Ising model on the square-octagon lattice, with J₁, J₂, J₃, J₄, J₅ and J₆′

The infinite square-octagon lattice consists of the integer points (x, y) with exactly one coordinate divisible by 3, with metric R² = x² + y². Each site has a spin σ = ±1, and H = Σ J σᵢσⱼ, counting each pair once, with couplings labelled by symmetry class.

class | R² | example | pairs per site
1 | 1 | (1,0) to (2,0) | 1/2
2 | 2 | (1,0) to (0,1) | 1
3 | 4 | (−1,0) to (1,0) | 1/2
4 | 5 | (2,0) to (0,1) | 2
5 | 8 | (2,0) to (0,2) | 1
6′ | 9 | (0,1) to (3,1) | 1

Bound the ground-state energy per site, E₀, for (J₁, J₂, J₃, J₄, J₅, J₆′) = (5, −5, 4, −2, 2, 4), (−20, 15, −15, 9, −8, 14), (−20, 3, 8, −2, 1, −3), (6, 2, −1, 1, 1, −1) and (−12, 6, 1, −3, −1, 3).

With spatial averages C = ⟨σᵢσⱼ⟩, the energy per site is E = (1/2)J₁C₁ + J₂C₂ + (1/2)J₃C₃ + 2J₄C₄ + J₅C₅ + J₆′C₆′. An inequality that holds in every state of a small cluster can be averaged over all the cluster's symmetry images. That makes it a linear constraint on these moments in any configuration, periodic or not. Below, a, b, c, … are the values on a cluster's sites, in order, and brackets give the classes of their pairs. Each step adds a constraint that the last optimum violates, and minimizes E again. The steps were picked from a wider search, with the final certificate known.

For (5, −5, 4, −2, 2, 4), E = (5/2)C₁ − 5C₂ + 2C₃ − 4C₄ + 2C₅ + 4C₆′. Term by term, E ≥ −39/2 at the moments (C₁, C₂, C₃, C₄, C₅, C₆′) = (−1, 1, −1, 1, −1, −1).
On the triangle a (1,0), b (0,1), c (3,1) [ab in class 2; ac in 4; bc in 6′], ⟨(b+c−a)²⟩ = 3 − 2C₂ − 2C₄ + 2C₆′ ≥ 1, as the sum is odd, so L₁ = 1 − C₂ − C₄ + C₆′ ≥ 0. It was −2 at the last optimum; now linear programming gives E ≥ −23/2 at (−1, 1, −1, 1, −1, 1).
On the right triangle a (−1,0), b (1,0), c (0,1) [ac, bc in 2; ab in 3], (a+b−c)² ≥ 1 gives L₂ = 1 − 2C₂ + C₃ ≥ 0. It was −2; now E ≥ −21/2 at (−1, 0, −1, 1, −1, 0).
On (−1,0), (1,0), (0,2) [ab in 3; ac, bc in 4], (a+b−c)² ≥ 1 gives L₃ = 1 + C₃ − 2C₄ ≥ 0. It was −2, but (−1, 0, −1, 0, −1, −1) still reaches −21/2.
On (1,0), (2,0), (0,2) [ab in 1; ac in 4; bc in 5], (a+b+c)² ≥ 1 gives L₄ = 1 + C₁ + C₄ + C₅ ≥ 0. It was −1; now E ≥ −17/2 at (−1, 0, −1, 0, 0, −1).
The certificate is E + 17/2 = 4L₁ + (1/2)L₂ + L₃ + 2L₄ + (1/2)(1 + C₁) + (1/2)(1 + C₃), in which no term is negative. From above, a search of periodic cells suggests σ = −1 only at (3,−1), (1,0), (4,0), (0,1), (3,2), (−1,3), (2,3), (0,4), with periods (6,0), (0,6) (16-site cell). Per cell 8 of 8, 8 of 16, 8 of 8, 16 of 32, 8 of 16 and 16 of 16 pairs are antiparallel, which matches the optimum, so E₀ = −17/2.
Relative to the ordering energy (a uniformly random configuration’s energy minus this one’s), 17/2, the gap went 129%, 35%, 24%, 24%, 0, and dropping one constraint reopens it to 82% (L₁), 12% (L₂), 24% (L₃) or 24% (L₄). For general couplings the multipliers are J₆′ on L₁, (−J₂ − J₆′)/2 on L₂, (J₅ − 2J₄ − J₆′)/2 on L₃, J₅ on L₄, (J₁ − 2J₅)/2 on (1 + C₁) and (J₂ + J₃ + 2J₄ − J₅ + 2J₆′)/2 on (1 + C₃). Varying J₄ alone, the proof holds for −5/2 ≤ J₄ ≤ −1.

For (−20, 15, −15, 9, −8, 14), E = −10C₁ + 15C₂ − (15/2)C₃ + 18C₄ − 8C₅ + 14C₆′. With L₁ to L₄, E ≥ −145/2 at (1, −1, 1, −1, 1, −1).
On the sites of L₁, (a+b+c)² ≥ 1 gives L₅ = 1 + C₂ + C₄ + C₆′ ≥ 0. It was −2; now E ≥ −89/2 at (1, −1, 1, −1, 1, 1).
On the sites of L₄, (a−b+c)² ≥ 1 gives L₆ = 1 − C₁ + C₄ − C₅ ≥ 0. It was −2; now E ≥ −73/2 at (1, −1, 1, 1, 1, −1).
On (1,0), (2,0), (0,1) [ab in 1; ac in 2; bc in 4], (a−b+c)² ≥ 1 gives L₇ = 1 − C₁ + C₂ − C₄ ≥ 0. It was −2; now E ≥ −191/6 at (1/3, −1/3, 1, 1/3, 1, −1).
On (2,0), (0,1), (2,3) [ab in 4; bc in 5; ac in 6′], (a−b+c)² ≥ 1 gives L₈ = 1 − C₄ − C₅ + C₆′ ≥ 0. It was −4/3; now E ≥ −63/2 at (1, 0, 1, 0, 0, −1).
The certificate is E + 63/2 = (51/4)L₅ + (31/4)L₆ + (9/4)L₇ + (1/4)L₈ + (15/2)(1 − C₃) + (1 + C₆′). Take σ = −1 only at (0,−1), (−1,0), (1,0), (2,0), (4,0), (0,1), (0,2), (0,4), with periods (6,0), (0,6) (16-site cell). Per cell 0 of 8, 8 of 16, 0 of 8, 16 of 32, 8 of 16 and 16 of 16 pairs are antiparallel, which matches the optimum, so E₀ = −63/2.
Relative to the ordering energy, 63/2, the gap went 130%, 41%, 16%, 1.1%, 0, and dropping one constraint reopens it to 79% (L₅), 41% (L₆), 7.4% (L₇) or 1.1% (L₈). As C₁ = 1 + (1/2)L₅ − (1/2)L₆ − (1/2)L₇ + (1/2)L₈ − (1 + C₆′), and C₁ ≤ 1 always, any configuration within ε of E₀ has 1 − ε ≤ C₁ ≤ 1.

For (−20, 3, 8, −2, 1, −3), E = −10C₁ + 3C₂ + 4C₃ − 4C₄ + C₅ − 3C₆′. With L₁ to L₈, E ≥ −18 at (1, 0, −1, 0, −1, 1).
On the sites of L₈, (b+c−a)² ≥ 1 gives L₉ = 1 − C₄ + C₅ − C₆′ ≥ 0. It was −1; now E ≥ −17 at (1, −1, −1, −1, −1, 1).
The certificate is E + 17 = 3L₇ + L₉ + 7(1 − C₁) + 4(1 + C₃) + 2(1 − C₆′). Take σ = −1 only at (1,0), (2,0), (0,1), (3,1), (0,2), (3,2), (1,3), (2,3), with periods (6,0), (0,6) (16-site cell). Per cell 0 of 8, 8 of 16, 8 of 8, 16 of 32, 8 of 16 and 0 of 16 pairs are antiparallel, and the moments are (1, 0, −1, 0, 0, 1), so E₀ = −17.
Relative to the ordering energy, 17, the gap went 5.9%, 0, and dropping one constraint reopens it to 18% (L₇) or 5.9% (L₉). The simpler choice of σ = −1 only where x − y ≡ 1, 2 mod 6 (8-site cell) has moments (1, 0, −1, 0, 0, −1), so the certificate's nonzero terms are L₉ = 2 and 1 − C₆′ = 2, and it lies 2 + 2·2 = 6 above the lower bound.

For (6, 2, −1, 1, 1, −1), E = 3C₁ + 2C₂ − (1/2)C₃ + 2C₄ + C₅ − C₆′. With L₁ to L₉, E ≥ −15/2 at (−1, −1, 1, −1, 1, 1).
On the sites of L₇, (a+b+c)² ≥ 1 gives L₁₀ = 1 + C₁ + C₂ + C₄ ≥ 0. It was −2; now E ≥ −9/2 at (−1, 0, 1, 0, 0, 1).
The certificate is E + 9/2 = (1/2)L₄ + (1/2)L₉ + 2L₁₀ + (1/2)(1 + C₁) + (1/2)(1 − C₃) + (1/2)(1 − C₆′). Take σ = −1 only at (0,−1), (3,−1), (−1,0), (1,0), (0,1), (3,1), (−1,3), (1,3), with periods (6,0), (0,6) (16-site cell). Per cell 8 of 8, 8 of 16, 0 of 8, 16 of 32, 8 of 16 and 0 of 16 pairs are antiparallel, which matches the optimum, so E₀ = −9/2.
Relative to the ordering energy, 9/2, the gap went 67%, 0, and dropping one constraint reopens it to 22% (L₄), 22% (L₉) or 67% (L₁₀). For general couplings the multipliers are (2J₄ + J₅ − J₂)/2 on L₄, (J₂ − 2J₄ + J₅)/2 on L₉, J₂ on L₁₀, (J₁ − J₂ − 2J₄ − J₅)/2 on (1 + C₁), −J₃/2 on (1 − C₃) and (2J₄ − J₂ − J₅ − 2J₆′)/2 on (1 − C₆′). Varying J₆′ alone, the proof holds for J₆′ ≤ −1/2. Above −1/2 the structure is beaten by σ = −1 only where 3x + y ≡ 0, 1, 5 mod 6 (8-site cell), with moments (−1, −1, 1, 1, −1, −1).

For (−12, 6, 1, −3, −1, 3), E = −6C₁ + 6C₂ + (1/2)C₃ − 6C₄ − C₅ + 3C₆′. With L₁ to L₁₀, E ≥ −19/2 at (1, 0, −1, 0, 0, −1).
The certificate is E + 19/2 = (1/4)L₅ + (1/4)L₆ + (23/4)L₇ + (3/4)L₈ + (1/2)(1 + C₃) + 2(1 + C₆′). Take σ = −1 only where x − y ≡ 1, 2 mod 6 (8-site cell). Per cell 0 of 4, 4 of 8, 4 of 4, 8 of 16, 4 of 8 and 8 of 8 pairs are antiparallel, which matches the optimum, so E₀ = −19/2.
Relative to the ordering energy, 19/2, dropping one constraint reopens the gap to 3.5% (L₅), 105% (L₇) or 7.0% (L₈). Dropping just L₆ costs nothing. As C₁ = 1 + (1/2)L₅ − (1/2)L₆ − (1/2)L₇ + (1/2)L₈ − (1 + C₆′), and C₁ ≤ 1 always, any configuration within ε of E₀ has 1 − 2ε ≤ C₁ ≤ 1.

The searches whose results were kept took 0.4 s.